A ladder of bounds on the lowest ¹Σ⁺, ³Σ⁺ and ³Π levels of LiHeH₂⁵⁺ (line, R = 1.25 bohr)

Two electrons move in the continuum around fixed nuclei: H(1), Li, He and H(2) lie on a line in that order, with spacing R, where R = 1.25. In atomic units Ĥ = h₁ + h₂ + 1/r₁₂, with h = −∇²/2 − 1/r_H(1) − 3/r_Li − 2/r_He − 1/r_H(2). Energies omit the nuclear repulsion, 2/1.25 + 3/1.25 + 6/1.25 + 2/2.5 + 3/2.5 + 1/3.75 ≈ 11.067. The point group is C∞v, of whose rotations about the z axis only multiples of 45° are used to sort the states. In each of the sectors ¹Σ⁺ (totally symmetric), ³Σ⁺ and ³Π (transforming like x), the levels are E₀ ≤ E₁ ≤ …, with each multiplet counted once. Enclose E₀.

Bounds are rounded outwards (lower ones and ρ down, upper ones up). Percentage gaps come from the printed numbers.

The simplest bound unites the centres. With the hydrogen-like g_A = −∇²/2 − 7/r_A, h = (1/7)g_H(1) + (3/7)g_Li + (2/7)g_He + (1/7)g_H(2), so dropping the repulsion and filling each g's shells gives at least −49 for singlets (1s²) and −30.625 for triplets (1s 2s). The states of h below −1.12 are counted by the eigenvalues above 1 of its Birman–Schwinger kernel. Expanding that in 2024 Sturmians, with a bound on the rest, shows that eigenvalue number 31 is at most 0.981, so there are only 30: 10×σ + 6×π + 3×δ + φ. Gaussian orbitals |i⟩ approximate those, and 4×σ + 2×π more allow for correlation. Bounds on their residuals prove h ≥ Σ eᵢ|i⟩⟨i| − 1.12(1 − P), where P projects on all 38. These are the main ones used below, with their radius about the centre of charge, their mean inverse distance from each kind of centre (which shows where they sit) and their e:

orbital | √⟨r²⟩ | ⟨1/r_H(1)⟩ | ⟨1/r_Li⟩ | ⟨1/r_He⟩ | ⟨1/r_H(2)⟩ | e
1σ | 0.754 | 0.77 | 2.91 | 0.90 | 0.42 | −7.359
2σ | 1.04 | 0.47 | 1.01 | 2.11 | 0.77 | −5.253
3σ | 1.80 | 1.27 | 0.93 | 0.57 | 0.46 | −3.455
1π | 1.37 | 0.55 | 0.92 | 0.76 | 0.45 | −3.404
4σ | 2.0 | 0.44 | 0.74 | 0.78 | 1.14 | −2.940
5σ | 1.9 | 0.55 | 0.63 | 0.82 | 0.48 | −2.634
2π | 1.9 | 0.51 | 0.63 | 0.67 | 0.53 | −2.435
3π | 2.7 | 0.42 | 0.52 | 0.46 | 0.35 | −1.877
4π | 2.7 | 0.43 | 0.43 | 0.44 | 0.44 | −1.588

¹Σ⁺ has 14·15/2 (σ⊗σ) + 8·9/2 (π⊗π) + 3·4/2 (δ⊗δ) + 1·2/2 (φ⊗φ) = 148 configurations. ³Σ⁺ has 14·13/2 (σ⊗σ) + 8·7/2 (π⊗π) + 3·2/2 (δ⊗δ) = 122 configurations. ³Π has 14·8 (σ⊗π) + 8·3 (π⊗δ) + 3·1 (δ⊗φ) = 139 configurations. Without repulsion a configuration has its bare energy, the sum of its e. A state with an electron outside P is only known to lie above −7.359 − 1.12 = −8.479, a ceiling on every bound from these orbitals. Bazley's projection restores part of the repulsion: by Cauchy–Schwarz, 1/r₁₂ is at least the operator that is (Q r₁₂ Q)⁻¹ on a set Q of configurations and 0 elsewhere, so that replacement lowers every level.

Alone in Q, a configuration is lifted by 1/⟨r₁₂⟩, which is less than its true ⟨1/r₁₂⟩, while the others stay at their bare energies. The lowest few are:

sector | configuration | bare | ⟨r₁₂⟩ | bare + 1/⟨r₁₂⟩ | ⟨1/r₁₂⟩
¹Σ⁺ | (1σ)² | −7.359 − 7.359 = −14.718 | 0.7632 | −13.41 | 1.81
¹Σ⁺ | 1σ 2σ | −7.359 − 5.253 = −12.612 | 1.267 | −11.82 | 1.07
¹Σ⁺ | 1σ 3σ | −7.359 − 3.455 = −10.814 | 1.528 | −10.16 | 0.910
¹Σ⁺ | (2σ)² | −5.253 − 5.253 = −10.506 | 1.089 | −9.59 | 1.31
³Σ⁺ | 1σ 2σ | −7.359 − 5.253 = −12.612 | 1.463 | −11.93 | 0.775
³Σ⁺ | 1σ 3σ | −7.359 − 3.455 = −10.814 | 1.602 | −10.19 | 0.740
³Σ⁺ | 1σ 4σ | −7.359 − 2.940 = −10.299 | 2.158 | −9.84 | 0.564
³Σ⁺ | 1σ 5σ | −7.359 − 2.634 = −9.993 | 1.952 | −9.48 | 0.602
³Π | 1σ 1π | −7.359 − 3.404 = −10.763 | 1.463 | −10.08 | 0.806
³Π | 1σ 2π | −7.359 − 2.435 = −9.794 | 1.970 | −9.29 | 0.601
³Π | 1σ 3π | −7.359 − 1.877 = −9.236 | 2.615 | −8.85 | 0.480
³Π | 1σ 4π | −7.359 − 1.588 = −8.947 | 2.713 | −8.58 | 0.427

With Q made of all configurations of the lowest orbitals (34 s in all), each sector's first two levels are bounded as follows:

orbitals | size of Q in ¹Σ⁺ | E₀ ≥ | E₁ ≥ | size of Q in ³Σ⁺ | E₀ ≥ | E₁ ≥ | size of Q in ³Π | E₀ ≥ | E₁ ≥
1 | 1 | −13.408 | −12.612 | 0 | −12.612 | −10.814 | 0 | −10.763 | −9.794
2 | 3 | −13.377 | −11.760 | 1 | −11.929 | −10.814 | 0 | −10.763 | −9.794
3 | 6 | −13.352 | −11.756 | 3 | −11.914 | −10.299 | 0 | −10.763 | −9.794
5 | 7 | −13.346 | −11.756 | 3 | −11.914 | −10.299 | 3 | −10.075 | −9.794
7 | 16 | −13.324 | −11.717 | 10 | −11.900 | −10.175 | 5 | −10.072 | −9.794
13 | 22 | −13.320 | −11.714 | 13 | −11.899 | −10.174 | 18 | −10.047 | −9.273
18 | 47 | −13.306 | −11.702 | 34 | −11.892 | −10.154 | 36 | −10.045 | −9.268
30 | 83 | −13.302 | −11.697 | 63 | −11.888 | −10.150 | 81 | −10.038 | −9.253
33 | 119 | −13.250 | −11.659 | 96 | −11.878 | −10.137 | 99 | −10.036 | −9.253
38 | 148 | −13.209 | −11.647 | 122 | −11.870 | −10.128 | 139 | −10.015 | −9.237

For a normalized ψ of K symmetrized correlated Gaussians, λ = ⟨Ĥ⟩ is an upper bound and r = (Ĥ − λ)ψ is the residual. If λ < ρ ≤ E₁, then (Ĥ − E₀)(Ĥ − ρ) ≥ 0, which gives Temple's E₀ ≥ λ − ‖r‖²/(ρ − λ). Even with half its kinetic energy, h is certified to stay above −13.2. So with T the electrons' kinetic energy and any s > 0, Ĥ + c ≥ (T + s)/2 for c = 26.4 + s/2. Dividing the product by Ĥ + c discounts the residual's short wavelengths, and gives the weighted bound E₀ ≥ λ − μ(ρ + c)/(ρ − λ) for a certified μ ≥ 2⟨r|(T + s)⁻¹|r⟩. Both norms are rounded up far enough to cover the rounding of λ.

¹Σ⁺ has ρ = −11.647, s = 5 and c = 28.9:

K | λ | ‖r‖² | μ | Temple's bound | weighted bound | seconds
4 | −12.936 | 26.1 | 0.238 | −33.2 | −16.122 | 0.2
8 | −13.042 | 17.4 | 0.0898 | −25.6 | −14.153 | 0.3
16 | −13.077 | 11.5 | 0.0239 | −21.12 | −13.366 | 0.7
32 | −13.0870 | 5.34 | 0.00455 | −16.80 | −13.1416 | 1.5
64 | −13.08872 | 2.59 | 0.000631 | −14.89 | −13.09628 | 3.9
128 | −13.088946 | 0.814 | 5.72×10⁻⁵ | −13.654 | −13.089631 | 11
256 | −13.0889661 | 0.400 | 5.36×10⁻⁶ | −13.367 | −13.0890303 | 42

In the last row ρ − λ = 1.4419661, so the weighted bound subtracts 5.36×10⁻⁶·17.253/1.4419661 ≤ 0.0000642.

³Σ⁺ has ρ = −10.128, s = 5 and c = 28.9:

K | λ | ‖r‖² | μ | Temple's bound | weighted bound | seconds
4 | −11.705 | 22.4 | 0.215 | −26.0 | −14.265 | 0.1
8 | −11.796 | 14.8 | 0.0783 | −20.67 | −12.678 | 0.3
16 | −11.833 | 9.84 | 0.0254 | −17.61 | −12.113 | 0.7
32 | −11.8446 | 4.84 | 0.00555 | −14.67 | −11.9053 | 1.4
64 | −11.84679 | 2.01 | 0.000725 | −13.02 | −11.85471 | 3.4
128 | −11.847058 | 0.963 | 7.46×10⁻⁵ | −12.408 | −11.847873 | 11
256 | −11.8470842 | 0.364 | 7.80×10⁻⁶ | −12.059 | −11.8471694 | 42

In the last row ρ − λ = 1.7190842, so the weighted bound subtracts 7.80×10⁻⁶·18.772/1.7190842 ≤ 0.0000852.

³Π has ρ = −9.237, s = 5 and c = 28.9 (its Gaussians also reach ³Φ, which Bazley's bound puts above −8.479):

K | λ | ‖r‖² | μ | Temple's bound | weighted bound | seconds
4 | −9.880 | 15.3 | 0.129 | −33.7 | −13.825 | 0.2
8 | −9.960 | 10.9 | 0.0539 | −25.1 | −11.426 | 0.4
16 | −9.987 | 5.92 | 0.0149 | −17.89 | −10.378 | 1.0
32 | −9.9945 | 3.94 | 0.00371 | −15.20 | −10.0909 | 2.4
64 | −9.9959 | 1.35 | 0.000648 | −11.78 | −10.0127 | 6.6
128 | −9.99617 | 0.796 | 0.000141 | −11.05 | −9.99983 | 20
256 | −9.996223 | 0.355 | 3.41×10⁻⁵ | −10.464 | −9.997107 | 74

In the last row ρ − λ = 0.759223, so the weighted bound subtracts 3.41×10⁻⁵·19.663/0.759223 ≤ 0.000884.

Here are the lower bounds together. In brackets is each one's gap to the best upper bound, relative to the ionization energy (the ion's ground energy, from a separate trial function, less this level's upper bound: −7.355 + 13.088 = 5.733 for ¹Σ⁺, −7.355 + 11.847 = 4.492 for ³Σ⁺, −7.355 + 9.996 = 2.641 for ³Π).

method | ¹Σ⁺ | ³Σ⁺ | ³Π
united centres | −49 (626%) | −30.625 (418%) | −30.625 (781%)
bare | −14.718 (28%) | −12.612 (17%) | −10.763 (29%)
Bazley, one configuration | −13.408 (5.6%) | −11.929 (1.8%) | −10.080 (3.2%)
Bazley, 38 orbitals | −13.209 (2.1%) | −11.870 (0.51%) | −10.015 (0.71%)
Temple | −13.367 (4.8%) | −12.059 (4.7%) | −10.464 (18%)
weighted | −13.0890303 (0.0011%) | −11.8471694 (0.0019%) | −9.997107 (0.033%)
E₀ ∈ | [−13.0890303, −13.0889661] | [−11.8471694, −11.8470842] | [−9.997107, −9.996223]

³Σ⁺ − ¹Σ⁺ is in [1.2417967, 1.2419461], and the first row whose bound on ³Σ⁺ proves that order is "bare". ³Π − ¹Σ⁺ is in [3.0918591, 3.0928073], and the first row whose bound on ³Π proves that order is "bare". Adding at least 11.066 for the centres puts ¹Σ⁺ above −2.024, at least 5.198 above separated ground-state Li⁺ + He²⁺ + H⁺ + H⁺ (at most −(3 − 5/16)² ≤ −7.222, by a screened 1s² trial function). Adding at least 11.066 for the centres puts ³Σ⁺ above −0.782, at least 5.718 above separated ground-state Li²⁺ + He⁺ + H⁺ + H⁺ (−9/2 − 2 = −6.5). The lowest triplet is ³Σ⁺, as the same methods give ³Π ≥ −9.997107, ³Δ ≥ −8.916 and at least −8.479 in every other sector. The last trial functions have these means, which are not bounds (Σ runs over the electrons, and equivalent centres are averaged):

state | kinetic energy | r₁₂ | 1/r₁₂ | Σ1/r_H(1) | Σ1/r_Li | Σ1/r_He | Σ1/r_H(2)
¹Σ⁺ | 7.023 | 0.944 | 1.437 | 1.469 | 5.046 | 2.024 | 0.893
³Σ⁺ | 7.305 | 1.54 | 0.734 | 1.236 | 3.837 | 2.957 | 1.225
³Π | 5.740 | 1.64 | 0.717 | 1.276 | 3.665 | 1.650 | 0.884